The ground-state spin of Cr₆Mn₂ as a pair of butterflies linked at the wing tips

Sites 1…6 are Cr³⁺ (s = 3/2); sites 7, 8 are Mn²⁺ (s = 5/2). H = Σ J Sᵢ·Sⱼ over 12 bonds (model values, cm⁻¹):
J = 12 on 1–2, 3–7, 4–8, 5–6
J = 10 on 1–3, 1–4, 2–3, 2–4
J = 8 on 5–7, 5–8, 6–7, 6–8
Without diagonalizing, which total spin from 0 to 14 has the least energy E(S)? M is the total Sᶻ.

Bounds are rounded outwards (lower ones down, upper ones up) unless marked “about”. Differences and the percentage come from the printed bounds.

Lieb–Mattis fails on the loop 1–2–3–1, with its 3 antiferromagnetic bonds. A best collinear state turns 3, 4, 5, 6 down and frustrates 1–2, 5–6, for an energy −354 + 2×54 = −246 and |M| = 2.

S(A) sums the spins on the sites A, and a ⊗ b → c gives the sizes of two spins and of their sum. In a coupled state Sᵢ acts as gᵢS(A) (projection theorem), with g = 1 at first. Joining A to B adds the energy K times the product S(A)·S(B), where K = Σ J gᵢgⱼ over the bonds between them:
  Align S(3,5,6) to 9/2: g = 1/3, inner bonds 12×2.25 = 27.
  S₁ with S₂, 3/2 ⊗ 3/2 → 2: product (6 − 3.75 − 3.75)/2 = −0.75, K = 12, energy −9; g scales by 1/2 and 1/2.
  S(1,2) with S₈, 2 ⊗ 5/2 → 9/2: product (24.75 − 6 − 8.75)/2 = 5, K = 0, energy 0; g scales by (6 + 5)/24.75 = 4/9 and 5/9.
  S(1,2,8) with S₄, 9/2 ⊗ 3/2 → 3: product (12 − 24.75 − 3.75)/2 = −8.25, K = 2×10×(2/9) + 12×(5/9) = 100/9, energy −275/3; g scales by (24.75 − 8.25)/12 = 11/8 and −3/8.
  S(1,2,4,8) with S₇, 3 ⊗ 5/2 → 11/2: product (35.75 − 12 − 8.75)/2 = 7.5, K = 0, energy 0; g scales by (12 + 7.5)/35.75 = 6/11 and 5/11.
  S(1,2,4,7,8) with S(3,5,6), 11/2 ⊗ 9/2 → 1: product (2 − 35.75 − 24.75)/2 = −29.25, K = 2×10×(1/6)×(1/3) + 12×(1/3)×(5/11) + 2×8×(1/3)×(5/11) + 2×8×(1/3)×(5/12) = 250/33, energy −4875/22.
So min E ≤ 27 − 9 − 275/3 − 4875/22 = −19487/66, with S = 1. A matrix-product state certifies E(1) ≤ −301.97. Any sector with a lower bound above that is out.

Split H − 36.5M into solvable pieces, whose minima add up to a lower bound. M′ is a piece's own M:
  7.5 S₃·S₇ − 15M′ is least at 3/2 ⊗ 5/2 → 1: 7.5×(−5.25) − 15×1 = −54.375; likewise S₄·S₈
  1.25 S₃·S(1,2) − 3M′ is least at 3/2 ⊗ 3 → 3/2: 1.25×(−6) − 3×(3/2) = −12; likewise S₄·S(1,2)
  2.5 S₃·S(1,2,7) is least at 3/2 ⊗ 11/2 → 4: 2.5×(−9.75) = −24.375; likewise S₄·S(1,2,8)
  S₇·S(3,5) − 1.5M′ is least at 5/2 ⊗ 3 → 1/2: −10 − 1.5×(1/2) = −10.75; likewise S₇·S(3,6), S₈·S(4,5) and S₈·S(4,6)
  3 S(1,2,3)² − 15M′ is least at spin 3/2: 3×3.75 − 15×(3/2) = −11.25; likewise S(1,2,4)²
  3 S(5,6,7)² − 15M′ is least at spin 3/2: 3×3.75 − 15×(3/2) = −11.25; likewise S(5,6,8)²
  0.25 S(1,2)·S(3,4) − 0.5M′ is least at 3 ⊗ 3 → 1: 0.25×(−11) − 0.5×1 = −3.25
  S(5,6)·S(7,8) − 3.5M′ is least at 3 ⊗ 5 → 3: −15 − 3.5×3 = −25.5
Bonds in several pieces get their full J: 2×6 = 12 on 1–2, 5–6; 6 + 2.5 + 1.25 + 0.25 = 10 on 1–3; 7.5 + 2.5 + 2×1 = 12 on 3–7; 6 + 2×1 = 8 on 5–7 (and bonds equivalent by symmetry). The pieces' fields total 2×15 + 2×3 + 0.5 = 36.5 on 1, 2; 2×15 + 3 + 2×1.5 + 0.5 = 36.5 on 3, 4; 2×15 + 3.5 + 2×1.5 = 36.5 on 5, 6, 7, 8. Subtract the squares' s(s+1) terms, 165. The sum is −2×54.375 − 2×12 − 2×24.375 − 4×10.75 − 2×11.25 − 2×11.25 − 3.25 − 25.5 − 165 = −463.25, so at M = S, E(S) ≥ −463.25 + 36.5S. That reaches −301.97 at S ≈ 4.42, and excludes S ≥ 5.

A moment bound minimizes ⟨H⟩ requiring only ⟨O†O⟩ ≥ 0 for spin polynomials O of a given degree (at degree 3, scalars and vectors on connected sites), and that S² acts as S(S+1) in the moments used. Optimality adds two facts about a sector's lowest state: ⟨[H, Sᵢ·Sⱼ×Sₖ]⟩ = 0, and ⟨[O, [H, O]]⟩ ≥ 0 for O = Σ c Sᵢ·Sⱼ. Certified bounds on E(S) (costs are for S = 1), with a dash where one wasn't run:
S | multiplets | degree 1 (11 moments, <0.1 s) ≥ | degree 2 (117, <0.1 s) ≥ | + optimality (117, 0.1 s) ≥ | + degree 3 (417, 0.4 s) ≥ | trial ≤
0 | 524 | −371.57 | −297.31 | −297.13 | −296.75 | −296.72
1 | 1475 | −383.28 | −302.72 | −302.49 | −302.02 | −301.97
2 | 2165 | −379.53 | −297.86 | −297.66 | −296.97 | −295.42
3 | 2500 | −367.46 | −286.32 | – | – | –
4 | 2476 | −344.13 | −264.29 | – | – | –
The spins not listed are already excluded.

Degree 1 removes none; degree 2 removes S = 0, 2, 3 and 4. E(1) is enclosed to 0.05 cm⁻¹ (0.017% of 301.97). So the ground state has S = 1, and not the collinear 2. The lowest level of another spin lies between −296.97 + 301.97 = 5 and −296.72 + 302.02 = 5.3 cm⁻¹ higher. In H − hM, no higher spin crosses before h = 5 cm⁻¹, about 5.4 T at g = 2 (0.9337 cm⁻¹ per tesla).

Uncertified mean ⟨Sᶻᵢ⟩ at M = S = 1 in the last relaxation (trial state in brackets): 0.61 (0.61) on {1,2}, −0.73 (−0.73) on {3,4}, −0.72 (−0.72) on {5,6}, 1.34 (1.34) on {7,8}.